Two-electron density-matrix bounds for the H₇⁻ ring at 2.5 Å, (8e, 7o)

The 7 protons lie in order on a regular polygon with the side 2.5 Å. H is the Coulomb Hamiltonian of 8 electrons in all 7 orbitals of STO-6G, taken as natural orbitals of the lowest ¹A₁. This finite model is defined by its integrals in double precision, and its lower bounds say nothing about the continuum.

Orbitals (C2v labels; main atomic weights):
1 (a₁): σ; H4/H5 1s 46%, H1 1s 29%
2 (b₂): σ; H3/H6 1s 54%, H2/H7 1s 35%
3 (a₁): σ
4 (a₁): σ*; H3/H6 1s 46%, H1 1s 29%
5 (b₂): σ*; H2/H7 1s 54%, H4/H5 1s 35%
6 (a₁): σ*; H2/H7 1s 46%, H1 1s 29%
7 (b₂): σ*; H4/H5 1s 54%, H3/H6 1s 35%

The determinant Φ with occupations |2222000⟩ lies at −2.4415 hartree. E is H's lowest singlet eigenvalue, in millihartree (mEh) from there, and −E will be called the correlation energy. How closely does each positivity condition bound E, and what does it forbid?

Energy bounds are rounded outwards (lower ones down, upper ones up). The gaps and percentages that follow come from the printed numbers, and are rounded down where marked ≥.

⟨H⟩ is linear in the one- and two-electron density matrices (the moments), so its minimum under conditions that every state obeys is a lower bound, here certified in interval arithmetic. The minimizing moments are called the optimum. With annihilators a, occupations n = a†a and their total N, ⟨B†B⟩ ≥ 0 for any linear combination B of monomials aa (D), a†a† (Q) or a†a (G). For aaa (T1) or a†aa (T2), the three-electron terms cancel in ⟨B†B + BB†⟩ ≥ 0. The moments are spin-invariant, and obey the sum rules ⟨X(N − 8)⟩ = ⟨XS_z⟩ = 0 for X = 1 or a†a. So the 8 electrons form 10 singlet and 18 triplet pairs, and the 6 holes 6 and 9. The 353 distinct moments fill blocks of these sizes.
operators | A₁ | B₂
D, Q, spin 0 | 16 | 12
D, Q, spin 1 | 9 | 12
G, spin 0 | 25 | 24
G, spin 1 | 25 | 24
T1, spin 1/2 | 56 | 56
T1, spin 3/2 | 16 | 19
T2, spin 1/2 | 172 | 171
T2, spin 3/2 | 72 | 75

Full CI (254 ¹A₁ functions) gives a state Ψ with the leading weights |2222000⟩ 0.091, |2220200⟩ 0.091, |2211101⟩ 0.052, |2220020⟩ 0.050, |2220002⟩ 0.050, |2202200⟩ 0.046 and occupations 1.564, 1.564, 1.425, 0.980, 0.980, 0.744, 0.744. With such a weight, Φ may lie well above the Hartree–Fock determinant, which would make relative gaps look smaller. Another singlet lies only about 1.5 mEh higher, so an optimum may resemble a mixture of states more than Ψ. Ψ proves E ≤ −614.9 and is numerically exact, so a lower bound's gap to that is its own slack. Among cheaper upper bounds, CISD (49 functions) gives −401, CISDT (130 functions) gives −519 and CISDTQ (218 functions) gives −597.7.

In the ladder, Pauli caps each spin orbital at one electron. An eigenvalue is the least value of a condition's mean square over B with coefficients of norm 1, and the last column has those below −10⁻⁵ of the next two conditions, at each optimum.
conditions | E ≥ | gap | gap over −E | seconds | eigenvalues
D | −2674 | 2059.1 | 335% | 0.05 | Q −1.5, G −5.7
D+Pauli | −2627 | 2012.1 | 327% | 0.04 | Q −0.93, G −4.7
DQ | −1289 | 674.1 | 110% | 0.06 | G −1.6, T1 −0.50
DG | −843 | 228.1 | 37% | 0.07 | Q −0.17, T1 −0.22
DQG | −687.0 | 72.1 | 12% | 0.08 | T1 −0.14, T2 −0.19
DQG+T1 | −639.4 | 24.5 | 4.0% | 0.2 | T2 −0.058
DQG+T2 | −642.6 | 27.7 | 4.5% | 0.9 | T1 −0.012
DQG+T1+T2 | −636.9 | 22.0 | 3.6% | 1 | –

D alone lets orbital 3 [σ] hold 2.90 electrons, and Pauli closes 2.3% of the D gap.

The D+Pauli optimum violates Q, for example on orbitals 1, 2 [σ]. For B = a†₁↑a†₂↑, B†B = (1−n₁↑)(1−n₂↑) = 1 − n₁↑ − n₂↑ + n₁↑n₂↑ has the mean 0.038 in Ψ, but −0.796 in that optimum. In all, Q closes 66% of the D+Pauli gap. Imposing this inequality alone gives E ≥ −2587, or 3.0% of the gain from Q. All of Q on these 2 orbitals gives E ≥ −2586, or 3.1% of that gain.

The DQ optimum violates G, for example on orbitals 6, 7 [σ*]. Take B₁ = a†₇↑a₆↓ and B₂ = a†₆↑a₇↓.
rounded mean of | Ψ | DQ
B₁†B₁ = n₆↓(1−n₇↑) = n₆↓ − n₆↓n₇↑ | 0.205 | −0.057
B₂†B₂ = (1−n₆↑)n₇↓ = n₇↓ − n₆↑n₇↓ | 0.205 | −0.057
B₁†B₂ = a†₆↓a₇↑a†₆↑a₇↓ = −a†₆↑a†₆↓a₇↓a₇↑ | −0.021 | 0.189
The last column's −0.057 for B₁ is already impossible, and the cross term makes it worse. For B = B₁ − B₂, ⟨B†B⟩ = −0.057 − 0.057 − 2×0.189 = −0.492, against 0.452 in Ψ. In all, G closes 89% of the DQ gap. Imposing this 2×2 block alone gains next to nothing. All of G on these 2 orbitals gains next to nothing.

The DG optimum violates Q, for example on orbitals 2 [σ] and 4, 5 [σ*]. Take B₁ = a†₂↑a†₂↓, B₂ = a†₄↑a†₄↓ and B₃ = a†₅↑a†₅↓.
rounded mean of | Ψ | DG
B₁†B₁ = (1−n₂↑)(1−n₂↓) = 1 − n₂↑ − n₂↓ + n₂↑n₂↓ | 0.107 | 0.259
B₂†B₂ = (1−n₄↑)(1−n₄↓) = 1 − n₄↑ − n₄↓ + n₄↑n₄↓ | 0.372 | 0.196
B₃†B₃ = (1−n₅↑)(1−n₅↓) = 1 − n₅↑ − n₅↓ + n₅↑n₅↓ | 0.372 | 0.196
B₁†B₂ = a₂↓a₂↑a†₄↑a†₄↓ = a†₄↑a†₄↓a₂↓a₂↑ | −0.052 | −0.141
B₁†B₃ = a₂↓a₂↑a†₅↑a†₅↓ = a†₅↑a†₅↓a₂↓a₂↑ | −0.052 | −0.141
B₂†B₃ = a₄↓a₄↑a†₅↑a†₅↓ = a†₅↑a†₅↓a₄↓a₄↑ | 0.057 | −0.129
For B = B₁ + B₂ + B₃, the last column gives ⟨B†B⟩ = 0.259 + 0.196 + 0.196 − 2×0.141 − 2×0.141 − 2×0.129 = −0.171, against 0.757 in Ψ. In all, Q closes 68% of the DG gap. Imposing this 3×3 block alone gains next to nothing. All of Q on these 3 orbitals gains next to nothing.

The DQG optimum violates T1, for example on orbitals 1, 3 [σ] and 5, 7 [σ*]. Take B₁ = a₇↓a₅↑a₃↑ and B₂ = a₇↓a₅↑a₁↑ (braces are anticommutators).
rounded mean of | Ψ | DQG
{B₁†, B₁} = n₃↑n₅↑n₇↓ + (1−n₃↑)(1−n₅↑)(1−n₇↓) = 1 − n₃↑ − n₅↑ − n₇↓ + n₃↑n₅↑ + n₃↑n₇↓ + n₅↑n₇↓ | 0.139 | 0.065
{B₂†, B₂} = n₁↑n₅↑n₇↓ + (1−n₁↑)(1−n₅↑)(1−n₇↓) | 0.118 | 0.026
{B₁†, B₂} = [n₅↑n₇↓ − (1−n₅↑)(1−n₇↓)]a†₃↑a₁↑ = −(1 − n₅↑ − n₇↓)a†₃↑a₁↑ | 0.011 | 0.061
In the last column the cross term's size exceeds the Cauchy–Schwarz limit √(0.065×0.026) = 0.041. For B = B₁ − B₂, ⟨B†B + BB†⟩ = 0.065 + 0.026 − 2×0.061 = −0.031, against 0.235 in Ψ. In all, T1 closes 66% of the DQG gap. Imposing this 2×2 block alone gains next to nothing. All of T1 on these 4 orbitals gains next to nothing.

The DQG optimum violates T2, for example on orbitals 4, 6, 7 [σ*]. Take B₁ = a†₇↓a₇↑a₄↑ and B₂ = a†₇↓a₇↑a₆↑.
rounded mean of | Ψ | DQG
{B₁†, B₁} = n₄↑n₇↑(1−n₇↓) + (1−n₄↑)(1−n₇↑)n₇↓ = n₇↓ + n₄↑n₇↑ − n₄↑n₇↓ − n₇↑n₇↓ | 0.115 | 0.012
{B₂†, B₂} = n₆↑n₇↑(1−n₇↓) + (1−n₆↑)(1−n₇↑)n₇↓ | 0.090 | 0.000
{B₁†, B₂} = [n₇↑(1−n₇↓) − (1−n₇↑)n₇↓]a†₄↑a₆↑ = (n₇↑ − n₇↓)a†₄↑a₆↑ | 0.000 | −0.026
In the last column B₂ has a mean square of about zero, which by Cauchy–Schwarz leaves no room for such a cross term. For B = B₁ + B₂, ⟨B†B + BB†⟩ = 0.012 + 0.000 − 2×0.026 = −0.040, against 0.205 in Ψ. In all, T2 closes 62% of the DQG gap. Imposing this 2×2 block alone gains next to nothing. All of T2 on these 3 orbitals gives E ≥ −686.8, or 0.5% of the gain from T2.

T2 closes 10% of the DQG+T1 gap. Its eigenvalue −0.058 at that optimum belongs to B = 0.32 a†₃↑a₂↑a₁↑ − 0.32 a†₃↓a₂↓a₁↑ − 0.32 a†₃↓a₂↑a₁↓ − 0.15 n₁↑a₅↑ + 0.15 a†₁↑a₄↑a₂↑ + …

The optima's moments, here and above, are uncertified. In this selection, n with no arrow counts both spins, and S is an orbital's spin.
rounded mean of | Ψ | DQG+T1+T2 | DQG+T1 | DQG | DQ
n₁, n₂ | 1.564 | 1.413 | 1.400 | 1.536 | 1.252
n₃ | 1.425 | 1.450 | 1.473 | 1.664 | 1.497
n₄, n₅ | 0.980 | 1.108 | 1.101 | 1.063 | 0.999
n₆, n₇ | 0.744 | 0.754 | 0.762 | 0.569 | 1.000
a†₄↑a†₄↓a₃↓a₃↑ | −0.111 | −0.006 | 0.011 | 0.018 | 0.290
a†₆↑a†₆↓a₄↓a₄↑ | −0.096 | −0.003 | −0.023 | −0.119 | −0.082
a†₆↑a†₆↓a₁↓a₁↑ | −0.090 | −0.105 | −0.089 | −0.168 | 0.105
S₆·S₇ | −0.070 | −0.049 | −0.034 | −0.021 | 0.181
S₁·S₃ | −0.067 | −0.061 | −0.084 | −0.048 | −0.045

So −636.9 ≤ E ≤ −614.9. CISD provably holds at least 401/687.0 ≥ 58.3% of the correlation energy by DQG, and 401/636.9 ≥ 62.9% by DQG+T1+T2.